An electron around a charged core in a spherical shell: local-energy bounds

In effective atomic units, H = −½∇² + 1/r acts in the 3D continuum region 3 < r < 6, with ψ = 0 on both walls. Bound E, the lowest level with ℓ = 2, from both sides. Levels are counted within that sector.

Bounds, including intermediate ones, are rounded outwards (lower ones down, upper ones up). Gaps and shortfalls come from the printed numbers.

Since 1/r ≥ 1/6, and the lowest level without it is at least 0.7024, E ≥ 0.8690.

Put r = 3 + 3x and write the radial function as f(x)/r. On 0 < x < 1,
  Hf = [−(1 + 2x + x²)f″ + (12 + 6x)f]/(18 + 36x + 18x²).
The boundary conditions are f(0) = 0 and f(1) = 0. If f > 0 inside, E lies between the extremes of the local energy e = Hf/f (Barta). For e to stay finite, f needs f″(0) = 0 and f″(1) = 0.

Degree 4 allows:
  f = x(1 − x)(1 + x − x²) = x − 2x³ + x⁴,
  f′ = 1 − 6x² + 4x³,
  f″ = −12x + 12x²,
  (18 + 36x + 18x²)·Hf = 24x + 18x² − 36x³ − 12x⁴ + 6x⁵,
  e = (4 + 7x + x² − x³)/(3 + 9x + 6x² − 3x³ − 3x⁴).
Expand both polynomials in x^j(1 − x)^(4 − j):
j | numerator | denominator | ratio
0 | 4 | 3 | 1.333
1 | 23 | 21 | 1.095
2 | 46 | 51 | 0.902
3 | 38 | 48 | 0.792
4 | 11 | 12 | 0.917
The denominators are positive, so f has no other zero and e is a weighted mean of the ratios. Rows 3 and 0, rounded outwards, prove 0.791 ≤ E ≤ 1.334.

Degree 9 does better:
  f = x(1 − x)(60 + 60x + 13x² − 75x³ + 4x⁵ + 15x⁶ − 6x⁷) = 60x − 47x³ − 88x⁴ + 75x⁵ + 4x⁶ + 11x⁷ − 21x⁸ + 6x⁹,
  f′ = 60 − 141x² − 352x³ + 375x⁴ + 24x⁵ + 77x⁶ − 168x⁷ + 54x⁸,
  f″ = −282x − 1056x² + 1500x³ + 120x⁴ + 462x⁵ − 1176x⁶ + 432x⁷,
  (18 + 36x + 18x²)·Hf = 1002x + 1980x² + 330x³ − 3402x⁴ − 1830x⁵ + 630x⁶ + 1614x⁷ + 126x⁸ − 486x⁹ + 36x¹⁰,
  e = (167 + 497x + 552x² − 15x³ − 320x⁴ − 215x⁵ + 54x⁶ + 75x⁷ − 6x⁸)/(180 + 540x + 579x² + 33x³ − 411x⁴ − 213x⁵ + 69x⁶ + 84x⁷ + 9x⁸ − 18x⁹).
Expand both polynomials in x^j(1 − x)^(9 − j):
j | numerator | denominator | ratio
0 | 167 | 180 | 0.92778
1 | 2000 | 2160 | 0.92593
2 | 10540 | 11379 | 0.92627
3 | 31793 | 34326 | 0.92621
4 | 60056 | 64866 | 0.92585
5 | 73112 | 78972 | 0.92580
6 | 56874 | 61392 | 0.92641
7 | 27042 | 29157 | 0.92746
8 | 7099 | 7668 | 0.92580
9 | 789 | 852 | 0.92606
Rows 8 and 0, rounded outwards, prove 0.92579 ≤ E ≤ 0.92778.

The next level in the sector is Δ ≈ 1.66 higher. Polynomials fitted to flatten e about a numerical solution's energy, checked exactly, give:
degree | lower | upper | gap/Δ | seconds
6 | 0.913 | 0.941 | 0.017 | 0.007
8 | 0.9255 | 0.9270 | 9.0e-4 | 0.01
10 | 0.9262511 | 0.9262606 | 5.7e-6 | 0.02
12 | 0.9262550 | 0.9262564 | 8.4e-7 | 0.02

At E ≈ 0.9263 the eigenfunction's series begins x − 0.779x³ − 1.5x⁴ + 1.38x⁵, and f/60 begins x − 0.783x³ − 1.47x⁴ + 1.25x⁵. The printed f of degree 9 has ⟨r⟩ ≈ 4.543, against 4.543 for the eigenfunction (both uncertified). Its bounds are 0.0012 Δ apart, while its mean energy is only 4.4e-9 Δ above E (from unrounded values). The comparison bound falls short of the best upper bound by 0.034 Δ (potential's minimum).

The sector's lowest level of H + g/r is concave in g, with slope ⟨1/r⟩. Local-energy bounds put it above 0.9485892 at g = 0.1, above 0.9039132 at g = −0.1 and below 0.9262558 at g = 0. The two chords give 0.223334 ≤ ⟨1/r⟩ ≤ 0.223426.